Ising model on the fcc lattice of corners and face centres, with J₁, J₁′, J₂′ and J₂″

The infinite fcc lattice of corners and face centres consists of the integer points (x, y, z) with no odd coordinate (type A) or two (type B), with metric R² = x² + y² + z². Each site has a spin σ = ±1, and H = Σ J σᵢσⱼ, counting each pair once, with couplings labelled by symmetry class.

class | R² | example | pairs per site
1 | 2 | (0,0,0) to (1,1,0), A–B | 3
1′ | 2 | (1,1,0) to (1,0,1), B–B | 3
2′ | 4 | (0,0,0) to (2,0,0), A–A | 3/4
2″ | 4 | (0,1,1) to (2,1,1), B–B, ends share no class-1 neighbours | 3/4

Bound the ground-state energy per site, E₀, for (J₁, J₁′, J₂′, J₂″) = (−6, 5, 6, 6), (4, 2, 1, 1), (4, 2, 4, −3) and (20, 9, −15, 10).

With spatial averages C = ⟨σᵢσⱼ⟩, the energy per site is E = 3J₁C₁ + 3J₁′C₁′ + (3/4)J₂′C₂′ + (3/4)J₂″C₂″. An inequality that holds in every state of a small cluster can be averaged over all the cluster's symmetry images. That makes it a linear constraint on these moments in any configuration, periodic or not. Below, a, b, c, … are the values on a cluster's sites, in order, and brackets give the classes of their pairs. Each step adds a constraint that the last optimum violates, and minimizes E again. The steps were picked from a wider search, with the final certificate known.

For (−6, 5, 6, 6), E = −18C₁ + 15C₁′ + (9/2)C₂′ + (9/2)C₂″. Term by term, E ≥ −42 at the moments (C₁, C₁′, C₂′, C₂″) = (1, −1, −1, −1).
On the equilateral triangle a (0,0,0), b (1,1,0), c (1,0,1) [ab, ac in class 1; bc in 1′], ⟨(b+c−a)²⟩ = 3 − 4C₁ + 2C₁′ ≥ 1, as the sum is odd, so L₁ = 1 − 2C₁ + C₁′ ≥ 0. It was −2 at the last optimum; now linear programming gives E ≥ −24 at (0, −1, −1, −1).
On the right triangle a (1,1,0), b (0,1,1), c (2,1,1) [ab, ac in 1′; bc in 2″], (a+b+c)² ≥ 1 gives L₂ = 1 + 2C₁′ + C₂″ ≥ 0. It was −2; now E ≥ −18 at (1/2, 0, −1, −1).
On (0,0,0), (2,0,0), (1,1,0) [ac, bc in 1; ab in 2′], (a+b−c)² ≥ 1 gives L₃ = 1 − 2C₁ + C₂′ ≥ 0. It was −1; now E ≥ −15 at (0, −1, −1, 1).
On (1,1,0), (1,0,1), (0,1,1) [all pairs in class 1′], (a+b+c)² ≥ 1 gives L₄ = 1 + 3C₁′ ≥ 0. It was −2; now E ≥ −14 at (1/3, −1/3, −1/3, −1/3).
On a (1,1,0), b (1,0,1), c (0,1,1), d (2,1,1), e (1,2,1) [ab, ac, ad, ae, bc, bd, ce, de in 1′; be, cd in 2″], ⟨(a+b+c+d+e)²⟩ = 5 + 16C₁′ + 4C₂″ ≥ 1, so L₅ = 1 + 4C₁′ + C₂″ ≥ 0. It was −2/3; now E ≥ −27/2 at (1/2, 0, 0, −1).
The certificate is E + 27/2 = (9/2)L₁ + (9/2)L₃ + (21/8)L₅ + (15/8)(1 + C₂″), in which no term is negative. From above, a search of periodic cells suggests σ = −1 only at (0,0,0), (2,0,0), (1,1,0), (3,1,0), (0,2,0), (1,3,0), (3,3,0), (1,0,1), (3,0,1), (0,1,1), (0,3,1), (0,0,2), (1,0,3), (3,0,3), (0,1,3), (0,3,3), with periods (4,0,0), (0,4,0), (0,0,4) (32-site cell). Per cell 24 of 96, 48 of 96, 12 of 24 and 24 of 24 pairs are antiparallel, which matches the optimum, so E₀ = −27/2.
Relative to the ordering energy (a uniformly random configuration’s energy minus this one’s), 27/2, the gap went 211%, 78%, 33%, 11%, 3.7%, 0, and dropping one constraint reopens it to 33% (L₁), 33% (L₃) or 3.7% (L₅). For general couplings the multipliers are (−6J₁ − 3J₂′)/4 on L₁, 3J₂′/4 on L₃, (6J₁ + 12J₁′ + 3J₂′)/16 on L₅ and (12J₂″ − 6J₁ − 12J₁′ − 3J₂′)/16 on (1 + C₂″). Varying J₂′ alone, the proof holds for 0 ≤ J₂′ ≤ 12.

For (4, 2, 1, 1), E = 12C₁ + 6C₁′ + (3/4)C₂′ + (3/4)C₂″. With L₁ to L₅, E ≥ −29/2 at (−1, −1/3, −1, 1/3).
On the sites of L₁, (a+b+c)² ≥ 1 gives L₆ = 1 + 2C₁ + C₁′ ≥ 0. It was −4/3; now E ≥ −15/2 at (−1, 1, −1, −1).
On the sites of L₃, (a+b+c)² ≥ 1 gives L₇ = 1 + 2C₁ + C₂′ ≥ 0. It was −2; now E ≥ −27/4 at (−1/2, 0, 0, −1).
The certificate is E + 27/4 = (3/16)L₅ + (21/4)L₆ + (3/4)L₇ + (9/16)(1 + C₂″). Take σ = −1 only at (0,0,0), (2,0,0), (2,2,0), (0,1,1), (1,2,1), (3,2,1), (0,3,1), (2,0,2), (1,1,2), (3,1,2), (1,3,2), (3,3,2), (0,1,3), (1,2,3), (3,2,3), (0,3,3), with periods (4,0,0), (0,4,0), (0,0,4) (32-site cell). Per cell 72 of 96, 48 of 96, 12 of 24 and 24 of 24 pairs are antiparallel, which matches the optimum, so E₀ = −27/4.
Relative to the ordering energy, 27/4, the gap went 115%, 11%, 0, and dropping one constraint reopens it to 93% (L₆) or 11% (L₇). Dropping just L₅ costs nothing. The simpler choice of σ = −1 only at (0,0,0), (0,1,1), (1,1,2), (0,1,3), with periods (2,0,0), (0,2,0), (0,0,4) (8-site cell) has moments (−1/3, −1/3, 1/3, 1/3), so the certificate's nonzero terms are L₇ = 2/3 and 1 + C₂″ = 4/3, and it lies (3/4)·(2/3) + (9/16)·(4/3) = 5/4 above the lower bound.

For (4, 2, 4, −3), E = 12C₁ + 6C₁′ + 3C₂′ − (9/4)C₂″. With L₁ to L₇, E ≥ −37/4 at (−1/3, −1/3, −1/3, 1).
On the octahedron a (0,0,0), b (2,0,0), c (1,1,0), d (1,0,1), e (0,1,1), f (2,1,1) [ac, ad, ae, bc, bd, bf in 1; cd, ce, cf, de, df in 1′; ab in 2′; ef in 2″; af, be in a further class 3, with R² = 6], ⟨(a+2b+c+d−e+2f)²⟩ = 12 + 18C₁ + 6C₁′ + 4C₂′ − 4C₂″, so L₈ = 6 + 9C₁ + 3C₁′ + 2C₂′ − 2C₂″ ≥ 0. It was −2/3; now E ≥ −17/2 at (−1/3, −1/3, −1/3, 2/3).
On a (0,0,0), b (2,0,0), c (1,1,0), d (1,0,1), e (0,1,1), f (2,1,1), g (1,2,1) [ac, ad, ae, bc, bd, bf in 1; cd, ce, cf, cg, de, df, eg, fg in 1′; ab in 2′; dg, ef in 2″; af, ag, be, bg in 3], ⟨(a+b+2c+2d+e+f−g)²⟩ = 13 + 20C₁ + 16C₁′ + 2C₂′ − 2C₂″ ≥ 1, so L₉ = 6 + 10C₁ + 8C₁′ + C₂′ − C₂″ ≥ 0. It was −1; now E ≥ −33/4 at (−1/4, −1/4, −1/2, 1).
On the octahedron a (0,0,0), b (2,0,0), c (1,1,0), d (1,0,1), e (0,1,1), f (2,1,1), add these lines, whose means follow the arrows:
  2(ac + ad + ae + bc + bd + bf) → 12C₁
  2cd + ce + cf + de + df → 6C₁′
  2ab → 2C₂′
  −2ef → −2C₂″
Over 2⁶ states the least sum is −6, so L₁₀ = 3 + 6C₁ + 3C₁′ + C₂′ − C₂″ ≥ 0. It was −3/4; now E ≥ −29/4 at (0, −1/3, −1, 1).
The certificate is E + 29/4 = 2L₁₀ + (1 + C₂′) + (1/4)(1 − C₂″). Take σ = +1 only at (0,0,0), (0,1,1), (0,1,3), with periods (2,2,0), (2,0,2), (0,2,2) (8-site cell). Per cell 12 of 24, 16 of 24, 6 of 6 and 0 of 6 pairs are antiparallel, which matches the optimum, so E₀ = −29/4.
Relative to the ordering energy, 29/4, the gap went 28%, 17%, 14%, 0, and dropping one constraint reopens it to 14% (L₁₀). For general couplings the multipliers are (3J₁ − 6J₁′)/2 on L₇, J₁′ on L₁₀, (8J₁′ + 3J₂′ − 6J₁)/4 on (1 + C₂′) and (−4J₁′ − 3J₂″)/4 on (1 − C₂″). Varying J₁′ alone, the proof holds for 3/2 ≤ J₁′ ≤ 2. Below 3/2 the structure is beaten by σ = −1 on type A and σ = +1 on type B, with moments (−1, 1, 1, 1).

For (20, 9, −15, 10), E = 60C₁ + 27C₁′ − (45/4)C₂′ + (15/2)C₂″. With L₁ to L₁₀, E ≥ −207/4 at (−1, 1, 1, −1).
On the sites of L₂, (b+c−a)² ≥ 1 gives L₁₁ = 1 − 2C₁′ + C₂″ ≥ 0. It was −2; now E ≥ −195/4 at (−1/2, 0, 1, −1).
On the rectangle a (2,0,0), b (0,0,0), c (0,1,1), d (2,1,1) [bc, da in 1; ab in 2′; cd in 2″], one of a = b, b ≠ c, c ≠ d, d ≠ a must fail. Their failure rates obey (1 − C₂′)/2 + 2(1 + C₁)/2 + (1 + C₂″)/2 ≥ 1, or L₁₂ = 2 + 2C₁ − C₂′ + C₂″ ≥ 0. It was −1; now E ≥ −843/20 at (−2/5, −1/5, 1, −1/5).
On a (0,0,0), b (2,0,0), c (1,1,0), d (1,0,1), e (0,1,1), f (1,2,1) [ac, ad, ae, bc, bd in 1; cd, ce, cf, de, ef in 1′; ab in 2′; df in 2″; af, be, bf in 3], ⟨(2a−b+c+d+e+f)²⟩ = 9 + 8C₁ + 10C₁′ − 4C₂′ + 2C₂″ ≥ 1, so L₁₃ = 4 + 4C₁ + 5C₁′ − 2C₂′ + C₂″ ≥ 0. It was −4/5; now E ≥ −165/4 at (−1/2, 0, 1, 0).
On a (0,0,0), b (2,0,0), c (1,1,0), d (1,0,1), e (0,1,1), f (2,1,1), g (1,2,1), k (1,1,2), add:
  12(ae + bf) + 3(ac + ad + bc + bd) → 36C₁
  2(cd + ce + cf + cg + de + df + dk + eg + ek + fg + fk + gk) → 24C₁′
  −14ab → −14C₂′
  2(ck + dg + ef) → 6C₂″
  3(ag + ak + bg + bk) − 6(af + be) → 0, in class 3
Over 2⁸ states the least sum is −28, so L₁₄ = 14 + 18C₁ + 12C₁′ − 7C₂′ + 3C₂″ ≥ 0. It was −2; now E ≥ −159/4 at (−2/3, 1/3, 1, 1/3).
The certificate is E + 159/4 = 18L₆ + (21/4)L₁₂ + (3/4)L₁₄ + (3/4)(1 − C₂′). Take σ = −1 only at (0,0,0), (0,1,1), (0,0,2), with periods (2,2,0), (2,0,2), (0,2,2) (8-site cell). Per cell 20 of 24, 8 of 24, 0 of 6 and 2 of 6 pairs are antiparallel, which matches the optimum, so E₀ = −159/4.
Relative to the ordering energy, 159/4, the gap went 30%, 23%, 6.0%, 3.8%, 0, and dropping one constraint reopens it to 8.8% (L₆), 5.9% (L₁₂) or 3.8% (L₁₄). As C₁ = −2/3 + L₆ + (1/4)L₁₂ − (1/12)L₁₄ + (1/3)(1 − C₂′), any configuration within ε of E₀ has −2/3 − (1/9)ε ≤ C₁ ≤ −2/3 + (4/9)ε.

The searches whose results were kept took 0.8 s.